Sobolev-type inequalities for an octic potential in three dimensions

(a) A particle in three dimensions has H = −∇² + V with V = 9r⁸ + r⁶/4 + 2r² (ħ²/2m = 1). E₀ is its lowest energy with angular momentum ℓ = 1. Bound E₀ from below by integrals over the classically allowed region.
(b) As in (a), with V = 9r⁸ + 2r⁶ + 2r².

Bounds are rounded outwards (lower ones down, upper ones up), and integrals are rounded up. Gaps and percentages come from the rounded numbers as printed.

(a) Writing ψ = rYf(r), with Y a spherical harmonic, makes f a radial function in 5 dimensions, with ∇²f = f″ + 4f′/r and weight r⁴.

On the line, a well −v binds with energy at most κ², where κ^(2p − 1) = Cₚ∫vᵖ, C₁ = 1/2, C₂ = 3/16 and C₃ = 5/36 (Keller's sharp form of Sobolev's inequality). In the variable ln r, H ≥ μ says that the well r²(μ − V) binds with κ ≤ 3/2. V increases, so for μ = V(R) it is enough that Cₚ∫r^(2p − 1)(μ − V)ᵖ dr over (0, R) is at most (3/2)^(2p − 1).

With r = Rs, μ − V = a(1 − s⁸) + b(1 − s⁶) + k(1 − s²), where a = 9R⁸, b = R⁶/4 and k = 2R². Let Iₚ = ∫r^(2p − 1)(μ − V)ᵖ over (0, R).

I₁ = R²(2a/5 + 3b/8 + k/4) = 18R¹⁰/5 + 3R⁸/32 + R⁴/2. At R = 0.95, with each term rounded up, that is at most 2.156 + 0.063 + 0.408 = 2.627, within the allowed 3, so E₀ ≥ 9·0.95⁸ + (1/4)·0.95⁶ + 2·0.95² > 7.95.

I₂ = R⁴(2a²/15 + 11ab/45 + ak/7 + 9b²/80 + 2bk/15 + k²/24) = 54R²⁰/5 + 11R¹⁸/20 + 9R¹⁶/1280 + 18R¹⁴/7 + R¹²/15 + R⁸/6. At R = 1.01, with each term rounded up, that is at most 13.18 + 0.66 + 0.01 + 2.96 + 0.08 + 0.19 = 17.08, within the allowed 18, so E₀ ≥ 9·1.01⁸ + (1/4)·1.01⁶ + 2·1.01² > 12.05.

I₃ = R⁶(64a³/1155 + 58a²b/385 + 51a²k/616 + 187ab²/1365 + 67abk/440 + 37ak²/840 + b³/24 + 59b²k/840 + 23bk²/560 + k³/120) = 15552R³⁰/385 + 2349R²⁸/770 + 561R²⁶/7280 + 1586381R²⁴/118272 + 603R²²/880 + 59R²⁰/6720 + 111R¹⁸/70 + 23R¹⁶/560 + R¹²/15. At R = 0.99, with each term rounded up, that is at most 29.89 + 2.31 + 0.06 + 10.54 + 0.55 + 0.01 + 1.33 + 0.04 + 0.06 = 44.79, within the allowed 2187/40, so E₀ ≥ 9·0.99⁸ + (1/4)·0.99⁶ + 2·0.99² > 10.50.

Upper bound. The mean energy of any trial state is at least E₀. The state f = e^(−ar²/2) has ⟨rⁿ⁺²⟩/⟨rⁿ⟩ = (n + 5)/(2a), and kinetic energy 5a/2. So ⟨H⟩ = 5a/2 + 31185/(16a⁴) + 315/(32a³) + 5/a, which has a minimum near a = 5.10, and a = 5 gives E₀ ≤ 25/2 + 6237/2000 + 63/800 + 1 = 66789/4000 < 16.70.

A more flexible state does better. Take f = (1 + 4r²)φ with φ = e^(−15r²/4), so that f′/φ = r/2 − 30r³. Averaging over the normalized φ², ⟨rⁿ⁺²⟩/⟨rⁿ⟩ = (n + 5)/15, so ⟨r²⟩ = 1/3, ⟨r⁴⟩ = 7/45, ⟨r⁶⟩ = 7/75, ⟨r⁸⟩ = 77/1125, ⟨r¹⁰⟩ = 1001/16875 and ⟨r¹²⟩ = 1001/16875. Then
  norm = ⟨16r⁴ + 8r² + 1⟩ = 112/45 + 8/3 + 1 = 277/45
  kinetic = ⟨900r⁶ − 30r⁴ + r²/4⟩ = 84 − 14/3 + 1/12 = 953/12
  potential = ⟨144r¹² + 76r¹⁰ + 11r⁸ + 129r⁶/4 + 16r⁴ + 2r²⟩ = 16016/1875 + 76076/16875 + 847/1125 + 301/100 + 112/45 + 2/3 = 10783/540
and E₀ ≤ (953/12 + 10783/540)/(277/45) = 13417/831 < 16.15.

So 12.05 ≤ E₀ ≤ 16.15, a gap of 26% of the height above the bottom of the well. Numerically (uncertified) E₀ ≈ 15.859. On the same scale the lower bounds 7.95, 12.05 and 10.50 miss it by 50%, 24% and 34%, and the upper bounds 16.70 and 16.15 by 5.3% and 1.8%.

(b) With r = Rs, μ − V = a(1 − s⁸) + b(1 − s⁶) + k(1 − s²), where a = 9R⁸, b = 2R⁶ and k = 2R².

I₁ = R²(2a/5 + 3b/8 + k/4) = 18R¹⁰/5 + 3R⁸/4 + R⁴/2. At R = 0.94, with each term rounded up, that is at most 1.94 + 0.458 + 0.391 = 2.789, within the allowed 3, so E₀ ≥ 9·0.94⁸ + 2·0.94⁶ + 2·0.94² > 8.6.

I₂ = R⁴(2a²/15 + 11ab/45 + ak/7 + 9b²/80 + 2bk/15 + k²/24) = 54R²⁰/5 + 22R¹⁸/5 + 9R¹⁶/20 + 18R¹⁴/7 + 8R¹²/15 + R⁸/6. At R = 0.995, with each term rounded up, that is at most 9.77 + 4.03 + 0.42 + 2.4 + 0.51 + 0.17 = 17.3, within the allowed 18, so E₀ ≥ 9·0.995⁸ + 2·0.995⁶ + 2·0.995² > 12.5.

I₃ = R⁶(64a³/1155 + 58a²b/385 + 51a²k/616 + 187ab²/1365 + 67abk/440 + 37ak²/840 + b³/24 + 59b²k/840 + 23bk²/560 + k³/120) = 15552R³⁰/385 + 9396R²⁸/385 + 2244R²⁶/455 + 12701R²⁴/924 + 603R²²/110 + 59R²⁰/105 + 111R¹⁸/70 + 23R¹⁶/70 + R¹²/15. At R = 0.98, with each term rounded up, that is at most 22.04 + 13.87 + 2.92 + 8.47 + 3.52 + 0.38 + 1.11 + 0.24 + 0.06 = 52.61, within the allowed 2187/40, so E₀ ≥ 9·0.98⁸ + 2·0.98⁶ + 2·0.98² > 11.3.

Upper bound. The state f = e^(−ar²/2) has ⟨rⁿ⁺²⟩/⟨rⁿ⟩ = (n + 5)/(2a), and kinetic energy 5a/2. So ⟨H⟩ = 5a/2 + 31185/(16a⁴) + 315/(4a³) + 5/a, which has a minimum near a = 5.23, and a = 5 gives E₀ ≤ 25/2 + 6237/2000 + 63/100 + 1 = 34497/2000 < 17.3.

A more flexible state does better. Take f = (1 + 9r²/2)φ with φ = e^(−15r²/4), so that f′/φ = 3r/2 − 135r³/4. Averaging over the normalized φ², ⟨rⁿ⁺²⟩/⟨rⁿ⟩ = (n + 5)/15, so ⟨r²⟩ = 1/3, ⟨r⁴⟩ = 7/45, ⟨r⁶⟩ = 7/75, ⟨r⁸⟩ = 77/1125, ⟨r¹⁰⟩ = 1001/16875 and ⟨r¹²⟩ = 1001/16875. Then
  norm = ⟨81r⁴/4 + 9r² + 1⟩ = 63/20 + 3 + 1 = 143/20
  kinetic = ⟨18225r⁶/16 − 405r⁴/4 + 9r²/4⟩ = 1701/16 − 63/4 + 3/4 = 1461/16
  potential = ⟨729r¹²/4 + 243r¹⁰/2 + 27r⁸ + 85r⁶/2 + 18r⁴ + 2r²⟩ = 27027/2500 + 9009/1250 + 231/125 + 119/30 + 14/5 + 2/3 = 40949/1500
and E₀ ≤ (1461/16 + 40949/1500)/(143/20) < 16.6.

So 12.5 ≤ E₀ ≤ 16.6, a gap of 25% of the height above the bottom of the well. Numerically (uncertified) E₀ ≈ 16.38. On the same scale the lower bounds 8.6, 12.5 and 11.3 miss it by 47%, 24% and 31%, and the upper bounds 17.3 and 16.6 by 5.6% and 1.3%.